Using the spin of an open shell in a 2-RDM bound: 8 electrons in 6 orbitals of OF⁺ at 1.05 Å

OF⁺, with its nuclei 1.05 Å apart along z. We keep 8 electrons in 6 localized ROHF/cc-pVTZ orbitals of the triplet, and freeze the other 8. Filled in the mean field: 1 = s(O), 2 = πx(O–F), 3 = σ(O–F). Half filled: 4 = πx*(O–F), 5 = πy*(O–F). Empty: 6 = σ*(O–F).

H = Σ h_pq E_pq + ½ Σ (pq|rs)(E_pq E_rs − δ_qr E_ps), where E_pq = a_p†a_q + b_p†b_q, and a and b annihilate up and down electrons. Our bounds are for this finite model, defined by these rounded integrals, with h_pq = h_qp, (pq|rs) = (qp|rs) = (rs|pq) and all others zero. All energies are in millihartree.
h11 = −5875, h22 = −5659, h33 = −7395, h44 = −5546, h55 = −5621, h66 = −5241, h13 = −294, h16 = −224, h24 = −280, h36 = −145
(11|11) = 915, (11|22) = 466, (11|33) = 589, (11|44) = 740, (11|55) = 740, (11|66) = 633, (22|22) = 803, (22|33) = 796, (22|44) = 610, (22|55) = 574, (22|66) = 716, (33|33) = 1108, (33|44) = 708, (33|55) = 708, (33|66) = 916, (44|44) = 767, (44|55) = 700, (44|66) = 698, (55|55) = 767, (55|66) = 698, (66|66) = 843
(12|12) = 23, (13|13) = 16, (14|14) = 122, (15|15) = 122, (16|16) = 59, (23|23) = 83, (24|24) = 162, (25|25) = 15, (26|26) = 39, (34|34) = 28, (35|35) = 28, (36|36) = 226, (45|45) = 34, (46|46) = 44, (56|56) = 44
(11|13) = −7, (11|16) = −73, (11|24) = 167, (11|36) = 147, (22|13) = −4, (22|16) = 72, (22|24) = −128, (22|36) = −124, (33|13) = 11, (33|16) = 98, (33|24) = −23, (33|36) = −56, (44|13) = 17, (44|16) = 18, (44|24) = 98, (44|36) = 85, (55|13) = 17, (55|16) = 18, (55|24) = 79, (55|36) = 85, (66|13) = 2, (66|16) = 57, (66|24) = −5, (66|36) = −22
(12|14) = 51, (12|23) = 12, (12|26) = 12, (12|34) = 16, (12|46) = 14, (13|16) = 19, (13|24) = 21, (13|36) = 33, (14|23) = 37, (14|26) = 13, (14|34) = 27, (14|46) = 33, (15|35) = 27, (15|56) = 33, (16|24) = −25, (16|36) = −27, (23|26) = −24, (23|34) = 7, (23|46) = 47, (24|36) = 147, (25|45) = 9, (26|34) = 27, (26|46) = 1, (34|46) = 20, (35|56) = 20

How cheaply can we narrow the window on the energy E of the lowest triplet, and how much comes from its spin alone? The variational 2-RDM (two-electron reduced density matrix) lower bound, or bootstrap, is a semidefinite program. Its unknowns are the one- and two-body moments (expectation values), and it minimizes ⟨H⟩ under conditions that the true state meets. The moments that it finds, the minimizer, need not be those of any state. They can be taken real, and averaged over spin rotations and the changes of orbitals' signs that leave H unchanged. For an open shell, averaging over rotations makes the program smaller but the bound weaker. We start with the sum rules ⟨N⟩ = 8, ⟨E_pq N⟩ = 8⟨E_pq⟩ and ⟨S²⟩ = 2, and with ⟨O†O⟩ ≥ 0 for every O that removes two electrons (the P condition), adds two (Q) or moves one (G). Our plan from the start is to take the state with Sz = S in place of the average over rotations. In the first step we compare that with some cheap conditions, and then we set a target for the gap. At each later step we try further conditions, going on to larger ones, up to a limit, if none gains much. We shortlist them by their results, and from that list keep the cheapest that meets the target, or else the cheapest that gains at least two thirds as much as the best.

For orbital 1, say, α1 = a1†a1, β1 = b1†b1, α1′ = 1 − α1, n1 = E11, m1 = 2 − n1, q1 = n1 − 1, S1 is its spin, and z1, s1 and d1 project on zero, single and double occupation. A configuration lists the number of electrons in each orbital. The upper bound comes from a trial state, here the lowest triplet eigenvector, at −30725.428. Its main configurations, with their weights rounded down, are 222110 98.4%, 211211 0.56%, 220112 0.32%, 122111 0.19%, 212210 0.16%, 112211 0.15%. Numbers are computed in floating point unless they are called proved. Proved bounds are rounded outwards. Unproved energies and gains can be off by 1 in their last digit, as we round them so that they add up. Working uses the printed numbers, an expectation value given without working uses the unrounded moments, and a 0 may be a small number rounded.

Step 1. P, Q and G give −30729.955, which leaves a gap of 4.527. We show a few of the moments, rounded, in units of 10⁻⁴. We mostly pick ones that differ a lot from the trial state's, or that a test below depends on.
moment | meaning | trial state | minimizer
q5 | excess electrons in πy*(O–F) | 0 | 34
s5 | πy*(O–F) singly occupied | 10000 | 9966
m3n6 | holes in σ(O–F) times electrons in σ*(O–F) | 196 | 237
q5n6 | excess electrons in πy*(O–F) times electrons in σ*(O–F) | 0 | 73
S3·S5 | spin correlation of σ(O–F) and πy*(O–F) | −3 | 19
S5·S6 | spin correlation of πy*(O–F) and σ*(O–F) | 0 | 10
E62E43 | electrons from πx(O–F) to σ*(O–F) and from σ(O–F) to πx*(O–F) | 342 | 224
Against the trial state, the minimizer changes the terms of H that move no electrons by +5.50. Among the others, it saves most on moving two electrons from πx(O–F) and σ(O–F) to πx*(O–F) and σ*(O–F) (−3.17), then a pair from σ(O–F) to σ*(O–F) (−2.17), then an electron from s(O) to σ*(O–F) (−1.32).

In this step we search separately for inequalities that involve the total spin, and reserve up to two numbered tests for them, even if other kinds of test promise more. To find the other numbered tests, we scan thousands of simple inequalities at the minimizer, and pick a few that it breaks, favouring short ones with a large estimated gain.

(1) While πy*(O–F) holds one electron, the other orbitals have spin ½ or 3/2, to make 1 in all. Then S5·S = ½(S² + S5² − (S − S5)²) is 1 or −½. So S5·S ≤ s5.
⟨S5·S⟩ = ⟨¾ s5 + S1·S5 + S2·S5 + S3·S5 + S4·S5 + S5·S6⟩ = ¾(9966) + (−8) + 25 + 19 + 2465 + 10 = 9985.5
⟨s5 − S5·S⟩ = 9966 − 9985.5 = −19.5, which is impossible. The trial state gives 11.

(2) X = m1 + m3 − n6, or 4 less the electrons in s(O), σ(O–F) and σ*(O–F), takes integer values, so X² ≥ X.
⟨X⟩ = ⟨m1 + m3 − n6⟩ = 22
⟨X²⟩ = ⟨m1 + m3 + n6 + 2 z1 + 2 z3 + 2 d6 + 2 m1m3 − 2 m1n6 − 2 m3n6⟩ = 12
⟨½X(X − 1)⟩ = ½(12) − ½(22) = −5, which is impossible. The trial state gives 8.5.

Erdahl's T2 condition is ⟨O†O + OO†⟩ ≥ 0 for any sum O of products of a creator followed by two annihilators. The three-body terms cancel.
(3) This tests the amplitude for moving an electron from s(O) to σ*(O–F) with the T2 operators u = E56a3, v = E53a6 and w = E51a3, writing (u,v) for ⟨u†v + vu†⟩.
(u,u) = ⟨½ m3 + ½ n6 + ½ m3q5 − ½ m3n6 − ½ q5n6 − 2 S5·S6⟩ = ½(148) + ½(195) + ½(61) − ½(237) − ½(73) − 2(10) = 27
(v,v) = ⟨½ m3 + ½ n6 + ½ m3q5 − ½ m3n6 − ½ q5n6 − 2 S3·S5⟩ = ½(148) + ½(195) + ½(61) − ½(237) − ½(73) − 2(19) = 9
(w,w) = ⟨1 − ½ m1 − ½ m3 − q5 + ½ m1m3 + ½ m1q5 + ½ m3q5 − 2 S1·S5⟩ = 10000 − ½(69) − ½(148) − 34 + ½(32) + ½(28) + ½(61) − 2(−8) = 9934
(u,v) = ⟨−¼ m3 − ¼ n6 − ¼ m3q5 + ¼ m3n6 + ¼ q5n6 + S3·S5 − S3·S6 + S5·S6⟩ = −¼(148) − ¼(195) − ¼(61) + ¼(237) + ¼(73) + 19 − (−44) + 10 = 49.5
(u,w) = ⟨E61 − ½ E61m3 + E51E65⟩ = 64 − ½(4) + (−609) = −547
(v,w) = ⟨−½ E61 + ½ E63E31 − ½ E51E65⟩ = −½(64) + ½(0) − ½(−609) = 272.5
For O = 14u − 13v + w, (O,O) = 196(27) + 169(9) + 9934 − 364(49.5) + 28(−547) − 26(272.5) = −23672, which is impossible. The trial state gives 11827. Mixing in 23672/35499 ≈ 67% of the trial state would repair it, so alone it can close at most that much of the gap.

T1 is like T2, but for products of three annihilators. T2′ extends T2 by letting each of its two squares add its own single annihilators, on any of the same orbitals, to O. Three sets in braces give the orbitals for each of O's three factors. Doublet or quartet limits O to that spin. We can ask that a few orbitals have a positive reduced density matrix, with only the electron numbers and spins that the other orbitals can complete. Its higher moments are new unknowns, shared with any other condition on those orbitals.
A condition's cost is its number of Lagrange multipliers: one for an equation or inequality, and r(r + 1)/2 for each spin block with r rows, which makes 2034 for P, Q and G. Its least eigenvalue is that of its matrix at the current minimizer, in the moments' units, with a row for each distinct product of operators. Its gain is the rise in the bound when we add it and solve again. A density matrix has a row for each allowed state. Higher moments are chosen to make the least eigenvalue as large as possible, even where kept conditions share them.
Instead of averaging over rotations, we can take the member |ψ⟩ of the multiplet with Sz = S. Its up and down moments are then separate unknowns, the sum rules say that N↑ − 5, N↓ − 3 and S₊ = Σ a_p†b_p annihilate it, and each block has one change in Sz instead of one spin.
To search for good orbitals for a type of condition, we estimate the gains of many choices, solve with up to three of the most promising, and list the best. Other candidates may just take the orbitals of a numbered test. In all we solve with 15 conditions, and list 9.
condition | cost | least eigenvalue | gain
(3) alone | 1 | – | 0.451
(3) with any coefficients | 6 | −64 | 0.455
(1) for every choice of orbitals | 6 | – | 0.120
(2) for every choice of orbitals | 20 | – | 0.022
T1 on {1,3}{4,5}{1,3,6} | 157 | −32 | 1.321
quartet T2 on {2,4,6}†{1,3,6}{2,3,6} | 171 | −6.2 | 0.360
T2′ on {4,5}†{3}{1,3,6} | 220 | −25 | 0.872
density matrix of {1,3,5,6} | 426 | −2.0 | 2.409
P, Q and G for Sz = S | 5772 | – | 4.173
Taking Sz = S gains most in this table, but we put a low cap on the others' cost. Adding all of T1 instead would gain 2.211 at a cost of 2695. As planned, we take Sz = S from now on, and the gap falls to 0.354. We set a target of 0.05.

Step 2. The unit is now 10⁻⁵.
moment | meaning | trial state | minimizer
s5 | πy*(O–F) singly occupied | 100000 | 99969
m2q5 | holes in πx(O–F) times excess electrons in πy*(O–F) | 0 | 68
α4 − β4 | spin density of πx*(O–F) | 99012 | 98967
α5 − β5 | spin density of πy*(O–F) | 99890 | 99852
E63² | a pair from σ(O–F) to σ*(O–F) | −11211 | −11425

The negative eigenvalues of the whole T1 matrix, over spin orbitals, add up to −362 in those units, with most weight on products of the orbitals 236 (12%), 146 (12%), 255 (9%) and 145 (7%). Those of T2 add up to −2104, led by 6†36 (4%), 2†14 (4%), 4†36 (4%) and 2†16 (3%).

Spin-resolved P, Q and G count only the part of O|ψ⟩ whose spin equals its Sz = M ≥ 0. With O′ = [S₊, O] and O″ = [S₊, O′], its squared norm is ⟨O†O⟩ − ⟨O′†O′⟩/(2M + 2) + ⟨O″†O″⟩/(2(2M + 2)(2M + 3)).
(4) O = b3†b6† leads to M = 0, and has O′ = b3†a6† + a3†b6† and O″ = 2 a3†a6†.
⟨O†O⟩ = ⟨β3′ − β3′β6⟩ = 615 − 603 = 12
⟨O′†O′⟩ = ⟨α3′ + β3′ − β3′α6 − α3′β6 − 2 a3†b6†b3a6⟩ = 692 + 615 − 391 − 349 − 2(261) = 45
⟨O″†O″⟩ = ⟨4 α3′ − 4 α3′α6⟩ = 4(692) − 4(692) = 0
So the part with that spin has a squared norm proportional to 12⟨O†O⟩ − 6⟨O′†O′⟩ + ⟨O″†O″⟩ = 12(12) − 6(45) + 0 = −126, which is impossible. The trial state gives 74. So alone it can close at most 126/200 ≈ 63% of the gap.

(5) X = α5 + β5 − β2′ takes integer values, so X(X − 1) ≥ 0.
⟨½X(X − 1)⟩ = ⟨β2′ − β2′α5 − β2′β5 + α5β5⟩ = 936 − 935 − 64 + 31 = −32, which is impossible. The trial state gives 0.

Braces limit O to some orbitals.
We solve with 14 conditions, and list 10.
condition | cost | least eigenvalue | gain
(4) alone | 1 | – | 0.014
density matrix of {2,5} | 21 | – | 0.007
(5) for every choice of orbitals | 30 | – | 0.011
T2 on {5,6} | 116 | −8.6 | 0.007
T2′ on {5,6} | 216 | −8.6 | 0.007
T2 on {2,4,6}†{3}{2,6} | 384 | −10 | 0.015
T1 on {5}{1,3,6}{2,4,5} | 504 | −23 | 0.045
spin-resolved Q | 906 | −41 | 0.069
spin-resolved P | 906 | 0 | 0.000
spin-resolved G | 3960 | −42 | 0.109
We keep spin-resolved G, and the gap falls to 0.245.

Step 3.
moment | meaning | trial state | minimizer
q4 | excess electrons in πx*(O–F) | 885 | 919
s4 | πx*(O–F) singly occupied | 99115 | 99079
α2 − β2 | spin density of πx(O–F) | 858 | 885
α4 − β4 | spin density of πx*(O–F) | 99012 | 98976
E42E63 | electrons from πx(O–F) to πx*(O–F) and from σ(O–F) to σ*(O–F) | −10366 | −10517

The negative eigenvalues of T1 add up to −68, led by 236 (17%), 266 (16%), 346 (14%) and 146 (11%). Those of T2 add up to −573, led by 6†36 (5%), 6†46 (5%), 4†36 (5%) and 6†26 (4%).

We solve with 19 conditions, and list 12.
condition | cost | least eigenvalue | gain
T2 on {5,6} | 116 | −2.6 | 0.000
density matrix of {1,3,6} | 116 | – | 0.017
T2 on {1,2,3}†{4}{2,3} | 384 | −2.9 | 0.000
density matrices of {1,3,6}, {1,5,6}, {2,5,6} and {3,5,6} | 464 | – | 0.017
T1 on {1,2,3,6} | 620 | −8.7 | 0.018
spin-resolved P | 906 | 0 | 0.000
spin-resolved Q | 906 | −2.4 | 0.009
T2 on {2,6}†{1,3}{1,2,6} | 1166 | −3.5 | 0.005
T2′ on {1,3,6}†{2}{1,3,6} | 1350 | −14 | 0.023
T2 on {1,3,6} | 1422 | −0.79 | 0.002
T2 on {2,3,4}†{4,6}{2,3,6} | 2592 | −2.6 | 0.001
T1 on {1,2,3,4,6} | 2660 | −18 | 0.159
The last addition has cut the gain of spin-resolved Q from 0.069 to 0.009. We keep T1 on {1,2,3,4,6}, and the gap falls to 0.086.

Step 4. The unit is now 10⁻⁶.
moment | meaning | trial state | minimizer
s5 | πy*(O–F) singly occupied | 1000000 | 999927
q4q5 | excess electrons in πx*(O–F) times excess electrons in πy*(O–F) | 0 | −38
α4 − β4 | spin density of πx*(O–F) | 990118 | 989988
α5 − β5 | spin density of πy*(O–F) | 998898 | 998785
E63² | a pair from σ(O–F) to σ*(O–F) | −112113 | −112524
Against the trial state, the minimizer changes the terms of H that move no electrons by +0.201. Among the others, it saves most on moving a pair from σ(O–F) to σ*(O–F) (−0.093), then two electrons from πx(O–F) and σ(O–F) to πx*(O–F) and σ*(O–F) (−0.052), then a pair from s(O) to σ*(O–F) (−0.047).

The negative eigenvalues of T2 add up to −1799, led by 6†36 (7%), 4†36 (6%), 6†46 (6%) and 3†23 (5%).

(6) This tests a diagonal element of T1 on πx*(O–F) and πy*(O–F), with u = b4a5b5.
(u,u) = ⟨β4α5β5 + β4′α5′β5′⟩ = ⟨1 − β4 − α5 − β5 + β4α5 + β4β5 + α5β5⟩ = 1000000 − 9479 − 999429 − 644 + 9436 + 5 + 73 = −38, which is impossible. The trial state gives 0.

We solve with 8 conditions, and list 6.
condition | cost | least eigenvalue | gain
(6) alone | 1 | – | 0.004
spin-resolved Q | 906 | −13 | 0.004
spin-resolved P | 906 | 0 | 0.000
T2′ on {1,3,6}†{2}{1,3,6} | 1350 | −34 | 0.004
T2 on {2,4,6} | 1422 | −7.8 | 0.000
T2′ on {1,2,3,4,6}†{6}{1,4,6} | 2180 | −46 | 0.029
We keep T2′ on {1,2,3,4,6}†{6}{1,4,6}, and the gap falls to 0.057.

Step 5.
moment | meaning | trial state | minimizer
q4 | excess electrons in πx*(O–F) | 8850 | 8918
s5 | πy*(O–F) singly occupied | 1000000 | 999968
q4q5 | excess electrons in πx*(O–F) times excess electrons in πy*(O–F) | 0 | −25
α1 − β1 | spin density of s(O) | 641 | 716
α4 − β4 | spin density of πx*(O–F) | 990118 | 990016

The negative eigenvalues of T1 add up to −62, led by 455 (45%), 256 (11%), 345 (8%) and 255 (6%). Those of T2 add up to −1289, led by 6†36 (7%), 6†46 (6%), 4†36 (6%) and 6†26 (5%).

(7) X = q4 + q5, the electrons in πx*(O–F) and πy*(O–F) less 2, takes integer values, so X² ≥ X.
⟨X⟩ = ⟨q4 + q5⟩ = 8918 + 32 = 8950
⟨X²⟩ = ⟨4 − 3 α4 − 3 β4 − 3 α5 − 3 β5 + 2 α4β4 + 2 α4α5 + 2 β4α5 + 2 α4β5 + 2 β4β5 + 2 α5β5⟩ = 4000000 − 3(999467) − 3(9451) − 3(999438) − 3(594) + 2(8927) + 2(998905) + 2(9420) + 2(594) + 2(6) + 2(32) = 8918
⟨½X(X − 1)⟩ = ½(8918) − ½(8950) = −16, which is impossible. The trial state gives 2.

(8) This tests the amplitude for moving an electron from πx(O–F) to πx*(O–F) with the T1 operators u = b4a5b5 and v = b2a5b5.
(u,u) = ⟨β4α5β5 + β4′α5′β5′⟩ = ⟨1 − β4 − α5 − β5 + β4α5 + β4β5 + α5β5⟩ = 1000000 − 9451 − 999438 − 594 + 9420 + 6 + 32 = −25, which is already impossible
(v,v) = ⟨β2α5β5 + β2′α5′β5′⟩ = ⟨β2′ − β2′α5 − β2′β5 + α5β5⟩ = 9042 − 9022 − 32 + 32 = 20
(u,v) = ⟨−b4†b2 + b4†b2α5 + b4†b2β5⟩ = −40098 + 40057 + 59 = 18
For O = 3u − v, (O,O) = 9(−25) + 20 − 6(18) = −313, which is impossible. The trial state gives 0.

We solve with 14 conditions, and list 11.
condition | cost | least eigenvalue | gain
(7) alone | 1 | – | 0.001
(8) with any coefficients | 3 | −31 | 0.002
T1 on {5}{5}{2,4} | 6 | −31 | 0.002
spin-resolved Q | 906 | −13 | 0.003
spin-resolved P | 906 | 0 | 0.000
T2′ on {1,3,6}†{2}{1,3,6} | 1350 | −7.4 | 0.000
T2 on {1,5,6} | 1422 | −8.0 | 0.000
T2′ on {1,5,6} | 1896 | −9.0 | 0.000
T2 on {1,2,3,4,6}†{3,6}{1,2,3,6} | 7960 | −36 | 0.030
T2 on {1,2,3,6} | 8432 | −29 | 0.021
all of T1 | 8610 | −31 | 0.005
We keep T2 on {1,2,3,4,6}†{3,6}{1,2,3,6}, and the gap falls to 0.027.

That meets the target. All three spin-resolved conditions, in place of our additions, would leave 0.236. Leaving out each addition in turn would lose 0.003, 0.022, 0.000 and 0.030. So spin-resolved G, the costliest that the target can spare, could now be dropped, which would save 3960 and leave a gap of 0.030. For comparison, P, Q and G for Sz = S would leave 0.092 with all of T1 at a cost of 8610, or 0.000 with all of T2′ at a cost of 109632.

For the conditions that we kept, the Lagrange multipliers write H as a constant plus terms with nonnegative expectation values (a sum-of-squares certificate, too long to print). Rounding them and the trial state, checking in exact arithmetic and rounding the result outwards proves −30725.455 ≤ E ≤ −30725.427.
Evaluating the certificate in the trial state shows where the remaining gap is, rounded so as to add up: 0.001 in Q, 0.001 in G, 0.003 in spin-resolved G, 0.008 in T1 on {1,2,3,4,6}, 0.001 in T2′ on {1,2,3,4,6}†{6}{1,4,6} and 0.013 in T2 on {1,2,3,4,6}†{3,6}{1,2,3,6}. The other condition has under 0.001.